Two coupled potential curves

(a) A particle on the line with two internal states has H = −d²/dx² + [[V₁, C], [C, V₂]] (ħ²/2m = 1), with V₁ = 4x², V₂ = 9x² − x and C = 2x. Enclose its lowest energy E₀.
(b) As in (a), with V₂ = 9x² − 6x.

Bounds are rounded outwards (lower ones down, upper ones up). Gaps and percentages come from the rounded numbers as printed.

(a) Each channel obeys −d²/dx² ≥ W′ − W² with a W of its own. So with Uᵢ = Vᵢ + Wᵢ′ − Wᵢ², H ≥ E if U₁ > E and (U₁ − E)(U₂ − E) ≥ C² everywhere.

Take W₁ = W₂ = 7x/4, and E = 6/5. Then
  U₁ − E = 15x²/16 + 11/20
  U₂ − E = 95x²/16 − x + 11/20
  (U₁ − E)(U₂ − E) − C² = 1425x⁴/256 − 15x³/16 − 7x²/32 − 11x/20 + 121/400 = (x − 2/5)²[(1425/256)(x + 6/19)² + 2031/1976] + (25/208)(x + 16/25)²
so E₀ ≥ 6/5 = 1.2.

Upper bound. Put exp(−a(x − bᵢ)²/2) in channel i, with overlap exp(−a(b₁ − b₂)²/4). For a = 2, b₁ = 0 and b₂ = 1, the channels' energies are 1 + 1 = 2 and 1 + 9/4 + 8 = 45/4, and their coupling is e^(−1/2). So E₀ ≤ 53/8 − √((37/8)² + 1/e) < 1.97.

So 1.20 ≤ E₀ ≤ 1.97, a gap of 37% of the height above the lower adiabatic curve's minimum (2.10). Numerically (uncertified) E₀ ≈ 1.858. On the same scale the lower bound misses it by 31%, and the upper by 5.3%.

(b) Take W₁ = W₂ = 3x/2 − 1/2, and E = 0. Then
  U₁ − E = 7x²/4 + 3x/2 + 5/4 = (7/4)(x + 3/7)² + 13/14
  U₂ − E = 27x²/4 − 9x/2 + 5/4
  (U₁ − E)(U₂ − E) − C² = 189x⁴/16 + 9x³/4 − x²/8 − 15x/4 + 25/16 = (x − 1/3)²[(189/16)(x + 3/7)² + 15/7] + (x − 1)² + 1/12
so E₀ ≥ 0.

Take W₁ = 3x/2 − 1/4 and W₂ = 5x/2 − 1, and E = 3/4. Then
  U₁ − E = 7x²/4 + 3x/4 + 11/16 = (7/4)(x + 3/14)² + 17/28
  U₂ − E = 11x²/4 − x + 3/4
  (U₁ − E)(U₂ − E) − C² = 77x⁴/16 + 5x³/16 − 99x²/64 − x/8 + 33/64 = (x + 1/2)²[(77/16)(x − 36/77)² + 3463/8932] + (9/29)(x − 17/24)²
so E₀ ≥ 3/4 = 0.75.

For a = 8/3, b₁ = 1/3 and b₂ = 1/3, the channels' energies are 4/3 + 3/4 + 4/9 = 91/36 and 4/3 + 27/16 − 1 = 97/48, and their coupling is 2/3. So E₀ ≤ 655/288 − √((73/288)² + 4/9) < 1.57.

So 0.75 ≤ E₀ ≤ 1.57, a gap of 30% of the height above the lower adiabatic curve's minimum (2.75). Numerically (uncertified) E₀ ≈ 1.460. On the same scale the lower bounds 0.00 and 0.75 miss it by 53% and 26%, and the upper by 4.0%.